Quantum Max Cut on a graph with 13 vertices and 18 edges

On 13 qubits, hᵢⱼ = (1 − SWAPᵢⱼ)/2 projects on a singlet. Bound the top eigenvalue λ of Σ hᵢⱼ over the 18 edges 1–2, 1–13, 2–3, 2–4, 3–4, 3–11, 4–5, 5–6, 6–7, 6–10, 6–13, 7–8, 8–9, 8–12, 9–10, 10–11, 10–13, 12–13.

Bounds are rounded outwards (lower ones down, upper ones up). Percentages come from the printed bounds, and the share of λ that the matching achieves is rounded down.

Any state's score bounds λ from below. A maximum cut, {1,4,6,7,9,11,12} | {2,3,5,8,10,13}, misses 2–3, 6–7, 10–13, and scores 15/2 as a product state. Singlets on the matching 1–13, 3–11, 4–5, 6–7, 8–12, 9–10 leave 1/4 on the other edges, and score 6 + 12/4 = 9.

From above, a star of d edges has Σh ≤ (d+1)/2, so the positive parts of 2⟨h⟩ − 1 form a fractional matching. Its dual, yᵢ + yⱼ ≥ 1 with y = 1/2 on every vertex, gives λ ≤ (18 + 6.5)/2 = 12.25.

Squares of Hermitian operators are nonnegative, and expand by h² = h and {hᵢⱼ, hᵢₖ} = (hᵢⱼ + hᵢₖ − hⱼₖ)/2. Images are under the 6 symmetries generated by (1 11)(2 3)(9 12)(10 13) and (3 4)(5 11)(6 10)(7 9).
  (5 − 4h₁,₂ − 3h₁,₁₃)² = 25 − 18h₁,₂ − 15h₁,₁₃ − 6h₂,₁₃, weight 16, 3 images
  (9 − 6h₁,₂ − 4(h₂,₃ + h₂,₄))² = 81 − 48h₁,₂ − 36(h₂,₃ + h₂,₄) − 12(h₁,₃ + h₁,₄) − 8h₃,₄, weight 9, 3 images
  (2 − (h₇,₈ + h₈,₉ + h₈,₁₂))² = 4 − 2(h₇,₈ + h₈,₉ + h₈,₁₂) − 0.5(h₇,₉ + h₇,₁₂ + h₉,₁₂), weight 361
  (8 − 3h₁,₁₃ − 2(h₆,₁₃ + h₁₀,₁₃) − 5h₁₂,₁₃)² = 64 − 25.5h₁,₁₃ − 18(h₆,₁₃ + h₁₀,₁₃) − 37.5h₁₂,₁₃ − 3(h₁,₆ + h₁,₁₀) − 7.5h₁,₁₂ − 2h₆,₁₀ − 5(h₆,₁₂ + h₁₀,₁₂), weight 19, 3 images
The weighted sum is ≥ 0, with constant 3×16×25 + 3×9×81 + 361×4 + 3×19×64 = 8479. Dropping non-edges, each coefficient of −h should reach 722:
  1–2, 3–11, 4–5: 16×18 + 9×48 = 720, short by 2 each
  1–13, 5–6, 10–11: 16×15 + 19×25.5 = 724.5
  2–3, 2–4, 3–4: 2×9×36 + 9×8 = 720, short by 2 each
  6–7, 9–10, 12–13: 19×37.5 = 712.5, short by 9.5 each
  6–10, 6–13, 10–13: 19×2 + 2×19×18 = 722
  7–8, 8–9, 8–12: 361×2 = 722
Since h ≤ 1, λ ≤ (8479 + 40.5)/722 < 11.7999.

Diagonalization certifies 10.3492 ≤ λ ≤ 10.3493. Measured from the lower end, the stars are 18% off and these squares 14%. At level k of a hierarchy, a semidefinite program finds the best sum of squares of degree-k polynomials in Paulis or swaps:
  Pauli level 1 (20 moments): λ ≤ 14.5817, 41% off
  swap level 1 (414 moments, 0.1 s): λ ≤ 10.9531, 5.8% off
  Pauli level 2 (414 moments, 0.4 s): λ ≤ 10.6338, 2.7% off
  swap level 1 plus products of two edges (1423 moments, 3 s): λ ≤ 10.4211, 0.69% off

Uncertified ⟨h⟩ at swap level 1 (in brackets, one of several top eigenstates, symmetrized), for one edge of each symmetry class: 0.80 (0.76) on 1–2, 0.62 (0.64) on 1–13, 0.47 (0.44) on 2–3, 0.71 (0.58) on 6–7, 0.43 (0.41) on 6–10, 0.62 (0.61) on 7–8. The relaxation puts 24.178 on the 78 pairs within {1…13}, where a total spin ≥ 1/2 allows (13 − 1)(13 + 3)/8 = 24. That constraint alone gives 10.9431, closing 2% of the gap.

Total spin 13/2 scores 0. For each lower total spin S, the top eigenvalue, and its bound from swap level 1 with ⟨hS²⟩ = S(S+1)⟨h⟩ imposed:
  S = 11/2, irrep [12,1], dimension 13 − 1 = 12: x/2 ≈ 2.806, where x⁴ − 13x³ + 57x² − 97x + 55 = 0; bound 2.916
  S = 9/2, irrep [11,2], dimension 78 − 13 = 65: 5.066; bound 5.538
  S = 7/2, irrep [10,3], dimension 286 − 78 = 208: 7.116; bound 7.730
  S = 5/2, irrep [9,4], dimension 715 − 286 = 429: 8.887; bound 9.374
  S = 3/2, irrep [8,5], dimension 1287 − 715 = 572: 9.900; bound 10.446
  S = 1/2, irrep [7,6], dimension 1716 − 1287 = 429: 10.349; bound 10.938
Only S = 1/2 and 3/2 have bounds reaching λ.

By the printed squares alone, the matching achieves 9/11.7999 ≥ 76.2% of λ. With an integral matching the star formula would read (18 + 6)/2 = 12, and the squares prove that too.